Lowest level of a quantum-well structure with 250 meV barriers

In this cross-section the outer rectangles reach to infinity. The inner columns are 4, 5 and 8 nm wide, and the inner rows, from the top, 3 and 6 nm high.

  1    2    3    4    5
  6   [7]  [8]  [9]  10
 11   12  [13] [14] [15]
 16   17  [18]  19   20

Brackets mark the well material, with V = 0 and effective mass m = 0.067. Elsewhere V = 250 meV and m = 0.092. Bound the lowest level E of −∇·c∇ + V in the plane, where c = (38.1/m) meV·nm², and its binding energy below the continuum of the quantum wells. Then bound the probabilities of some well-occupied rectangles.

Bounds, including those on the binding energy and probabilities, are rounded outwards (lower ones down, upper ones up). Gaps, binding energies and the probabilities' ranges come from the printed bounds.

In meV and nm, c = 568.7 in the well and 414.1 outside. Motion along any one column or row costs at least that line's one-dimensional lowest level ε.

line | well widths | ε ≥
column 1, 6, 11, 16 | no well | 250
column 2, 7, 12, 17 | 3 nm | 125.4
column 3, 8, 13, 18 | unbounded | 0
column 4, 9, 14, 19 | 9 nm | 35.5
column 5, 10, 15, 20 | 6 nm | 61
row 1, 2, 3, 4, 5 | no well | 250
row 6, 7, 8, 9, 10 | 17 nm | 13.2
row 11, 12, 13, 14, 15 | unbounded | 0
row 16, 17, 18, 19, 20 | 5 nm | 75.8

The outermost lines put the continuum's edge between 61.0678 and 61.0679. With ε as the potential along the other axis, and the smaller c throughout, the adiabatic bound is E ≥ 32.7 by columns and 27.2 by rows. Hard walls around a 13×9 nm rectangle give E ≤ 568.7×250π²/13689 ≤ 102.6, too high to show binding.

Hersch's method gives each shared border its own number p, and adds p∫ψ² over that border to the energy on one side and −p∫ψ² on the other, which changes nothing in total. Each rectangle then separates into intervals with these Robin coefficients at their ends (c∂ψ/∂n + pψ = 0), and E is at least the lowest rectangle's level. The table gives each interval's two coefficients and its ground state, with rounded constants and coordinates measured within the rectangle, and adds up the exact levels, each rounded down.

rectangle | x ends: ground state | y ends: ground state | level ≥
1 | (open, −226): exp(0.546x) | (−182, open): exp(−0.439y) | 250 − 123.4 − 80.0 = 46.6
2 | (226, −92): sinh(0.169x + 0.32) | (−282, open): exp(−0.681y) | 250 − 11.8 − 192.1 = 46.1
3 | (92, −32): sin(0.0974x + 0.41) | (−292, open): exp(−0.705y) | 250 + 3.9 − 205.9 = 48.0
4 | (32, 194): sin(0.194(8−x) + 0.39) | (−300, open): exp(−0.724y) | 250 + 15.6 − 217.4 = 48.2
5 | (−194, open): exp(−0.468x) | (−216, open): exp(−0.522y) | 250 − 90.9 − 112.7 = 46.4
6 | (open, −350): exp(0.845x) | (154, 182): cos(0.472y − 0.67) | 250 − 295.9 + 92.3 = 46.4
7 | (350, −164): sinh(0.261x + 0.45) | (56, 282): cos(0.386y − 0.25) | −38.7 + 84.8 = 46.1
8 | (164, −42): sin(0.126x + 0.41) | (−52, 292): sin(0.255(3−y) + 0.46) | 8.9 + 37.0 = 45.9
9 | (42, 168): sin(0.178(8−x) + 0.54) | (−70, 300): sin(0.222(3−y) + 0.40) | 17.9 + 28.0 = 45.9
10 | (−168, open): exp(−0.406x) | (−236, 216): cosh(0.572(3−y) + 1.5) | 250 − 68.2 − 135.3 = 46.5
11 | (open, −244): exp(0.589x) | (14, −154): cosh(0.379y + 0.090) | 250 − 143.8 − 59.4 = 46.8
12 | (244, −284): cosh(0.686x + 1.3) | (34, −56): cosh(0.149y + 0.62) | 250 − 195.1 − 9.2 = 45.7
13 | (284, −14): sin(0.211x + 0.40) | (90, 52): cos(0.190y − 0.69) | 25.3 + 20.5 = 45.8
14 | (14, 84): cos(0.130x − 0.19) | (256, 70): sin(0.252y + 0.51) | 9.5 + 36.2 = 45.7
15 | (−84, open): exp(−0.148x) | (290, 236): sin(0.320y + 0.56) | −12.5 + 58.4 = 45.9
16 | (open, −290): exp(0.700x) | (open, −14): exp(0.0338y) | 250 − 203.1 − 0.5 = 46.4
17 | (290, −288): sinh(0.695x + 2.8) | (open, −34): exp(0.0821y) | 250 − 200.3 − 2.8 = 46.9
18 | (288, 134): sin(0.325x + 0.57) | (open, −90): exp(0.158y) | 60.1 − 14.3 = 45.8
19 | (−134, 10): cosh(0.327(8−x) + 0.074) | (open, −256): exp(0.618y) | 250 − 44.2 − 158.3 = 47.5
20 | (−10, open): exp(−0.0241x) | (open, −290): exp(0.700y) | 250 − 0.3 − 203.1 = 46.6

Hence E ≥ 45.7, set by rectangles 12 and 14. Subdividing tightens this. Each row below uses the optimal p on its grid for the lower bound, and Rayleigh–Ritz with piecewise biquadratic functions for the upper one. Those end in exponential tails.

parts per inner side | per open side | numbers p | lower | upper | gap/binding | time
1 | 1 | 31 | 45.95 | 50.94 | 36% | 10 ms
2 | 2 | 142 | 46.79 | 47.46 | 4.8% | 30 ms
4 | 4 | 604 | 47.04 | 47.18 | 1.0% | 90 ms
8 | 8 | 2488 | 47.128 | 47.161 | 0.24% | 0.4 s
16 | 17 | 10676 | 47.1509 | 47.1591 | 0.059% | 2.3 s

It binds by 13.9087 to 13.9170 meV (the table divides by the first), where the adiabatic bound allows 28.4 and the certificate 15.4.

Add a potential ±v where the ground state has probability P. As a trial state it gives E(±v) ≤ E ± vP, so with E ≤ 47.1591, Hersch's lower bounds on E(+v) and E(−v) confine P.

place | v | E(+v) ≥ | E(−v) ≥ | proved range of P | best trial state
14 | 2 | 47.9731 | 46.2668 | 40.7% to 44.7% | 42.7%
13 | 2 | 47.5094 | 46.7333 | 17.5% to 21.3% | 19.4%
9 | 5 | 47.7628 | 46.4609 | 12.0% to 14.0% | 13.0%
15 | 2 | 47.2958 | 46.9435 | 6.8% to 10.8% | 8.8%
the barrier | 5 | 47.4052 | 46.8451 | 4.9% to 6.3% | 5.6%